A Coulomb centre in an anisotropic trap

(a) A particle in three dimensions has H = p₁² + p₂² + (1/4)p₃² − 2/r + x²/4 + y²/4, with ħ = 1 and momenta p₁, p₂, p₃ along x, y, z. Enclose its lowest energy E₀.
(b) As in (a), with H = p₁² + p₂² + (1/4)p₃² − 2/r + x² + y²/4.
(c) As in (a), with H = p₁² + p₂² + (1/4)p₃² − 2/r + 4x² + y²/4.

Bounds are rounded outwards (lower ones down, upper ones up). Gaps and percentages come from the rounded numbers as printed.

(a) Split the coefficient of pᵢ² as sᵢ² + tᵢ². Expanding Σ‖(sᵢ∂ᵢ + κxᵢ/r)ψ‖² ≥ 0 gives Σsᵢ²pᵢ² ≥ (κ/r)Σsᵢ(1 − xᵢ²/r²) − κ², and the last sum is at least that of the two smallest sᵢ, so κ can be set to cancel the Coulomb term. The rest of each kinetic term goes to the trap, as t²p² + w²x² ≥ tw.

All of the kinetic energy: s = (1, 1, 1/2) needs κ = 2/(1/2 + 1) = 4/3, so E₀ ≥ −16/9 > −1.78.

One share for all axes: s = (24/25, 24/25, 12/25) leaves t = (7/25, 7/25, 7/50), and needs κ = 2/(12/25 + 24/25) = 25/18, so E₀ ≥ −625/324 + 7/50 + 7/50 = −13357/8100 > −1.65.

A share for each axis: s = (12/13, 12/13, 1/2) leaves t = (5/13, 5/13, 0), and needs κ = 2/(1/2 + 12/13) = 52/37, so E₀ ≥ −2704/1369 + 5/26 + 5/26 > −1.60.

A radial state sees the averages over the axes, (3/4)(−∇² + V) with V = 2r²/9 − 8/(3r); call the bracket's lowest level ε. The state ψ = e^(−ar) has ⟨rⁿ⁺¹⟩/⟨rⁿ⟩ = (n + 3)/(2a), and kinetic energy a². So ⟨−∇² + V⟩ = a² + 2/(3a²) − 8a/3, which has a minimum near a = 1.52, and a = 3/2 gives ε ≤ 9/4 + 8/27 − 4 = −157/108 < −1.45. Hence, from the unrounded value, E₀ ≤ (3/4)ε ≤ −157/144 < −1.09.

So −1.60 ≤ E₀ ≤ −1.09, a gap of 27% of the kinetic energy (1.88). Numerically (uncertified) E₀ ≈ −1.257. On the same scale the lower bounds −1.78, −1.65 and −1.60 miss it by 28%, 21% and 18%, and the upper by 8.9%.

(b) All of the kinetic energy: s = (1, 1, 1/2) needs κ = 2/(1/2 + 1) = 4/3, so E₀ ≥ −16/9 > −1.78.

One share for all axes: s = (24/25, 24/25, 12/25) leaves t = (7/25, 7/25, 7/50), and needs κ = 2/(12/25 + 24/25) = 25/18, so E₀ ≥ −625/324 + 7/25 + 7/50 = −12223/8100 > −1.51.

A share for each axis: s = (12/13, 12/13, 1/2) leaves t = (5/13, 5/13, 0), and needs κ = 2/(1/2 + 12/13) = 52/37, so E₀ ≥ −2704/1369 + 5/13 + 5/26 > −1.40.

A radial state sees the averages over the axes, (3/4)(−∇² + V) with V = 5r²/9 − 8/(3r); call the bracket's lowest level ε. Take ψ = (1 + 2r)φ with φ = e^(−5r/2), so that ψ′/φ = −5r − 1/2. Averaging over the normalized φ², ⟨rⁿ⁺¹⟩/⟨rⁿ⟩ = (n + 3)/5, so ⟨1/r⟩ = 5/2, ⟨r⟩ = 3/5, ⟨r²⟩ = 12/25, ⟨r³⟩ = 12/25 and ⟨r⁴⟩ = 72/125. Then
  norm = ⟨4r² + 4r + 1⟩ = 48/25 + 12/5 + 1 = 133/25
  kinetic = ⟨25r² + 5r + 1/4⟩ = 12 + 3 + 1/4 = 61/4
  potential = ⟨20r⁴/9 + 20r³/9 + 5r²/9 − 32r/3 − 32/3 − 8/(3r)⟩ = 32/25 + 16/15 + 4/15 − 32/5 − 32/3 − 20/3 = −528/25
and ε ≤ (61/4 − 528/25)/(133/25) = −587/532 < −1.10. Hence, from the unrounded value, E₀ ≤ (3/4)ε ≤ −1761/2128 < −0.82.

So −1.40 ≤ E₀ ≤ −0.82, a gap of 27% of the kinetic energy (2.18). Numerically (uncertified) E₀ ≈ −0.999. On the same scale the lower bounds −1.78, −1.51 and −1.40 miss it by 36%, 23% and 18%, and the upper by 8.2%.

(c) All of the kinetic energy: s = (1, 1, 1/2) needs κ = 2/(1/2 + 1) = 4/3, so E₀ ≥ −16/9 > −1.78.

One share for all axes: s = (12/13, 12/13, 6/13) leaves t = (5/13, 5/13, 5/26), and needs κ = 2/(6/13 + 12/13) = 13/9, so E₀ ≥ −169/81 + 10/13 + 5/26 = −2369/2106 > −1.13.

A share for each axis: s = (4/5, 4/5, 1/2) leaves t = (3/5, 3/5, 0), and needs κ = 2/(1/2 + 4/5) = 20/13, so E₀ ≥ −400/169 + 6/5 + 3/10 = −293/338 > −0.87.

A radial state sees the averages over the axes, (3/4)(−∇² + V) with V = 17r²/9 − 8/(3r); call the bracket's lowest level ε. Take ψ = (1 + 3r)φ with φ = e^(−3r), so that ψ′/φ = −9r. Averaging over the normalized φ², ⟨rⁿ⁺¹⟩/⟨rⁿ⟩ = (n + 3)/6, so ⟨1/r⟩ = 3, ⟨r⟩ = 1/2, ⟨r²⟩ = 1/3, ⟨r³⟩ = 5/18 and ⟨r⁴⟩ = 5/18. Then
  norm = ⟨9r² + 6r + 1⟩ = 3 + 3 + 1 = 7
  kinetic = ⟨81r²⟩ = 27
  potential = ⟨17r⁴ + 34r³/3 + 17r²/9 − 24r − 16 − 8/(3r)⟩ = 85/18 + 85/27 + 17/27 − 12 − 16 − 8 = −55/2
and ε ≤ (27 − 55/2)/7 = −1/14 < −0.07. Hence, from the unrounded value, E₀ ≤ (3/4)ε ≤ −3/56 < −0.05.

So −0.87 ≤ E₀ ≤ −0.05, a gap of 29% of the kinetic energy (2.81). Numerically (uncertified) E₀ ≈ −0.318. On the same scale the lower bounds −1.78, −1.13 and −0.87 miss it by 52%, 29% and 20%, and the upper by 9.5%.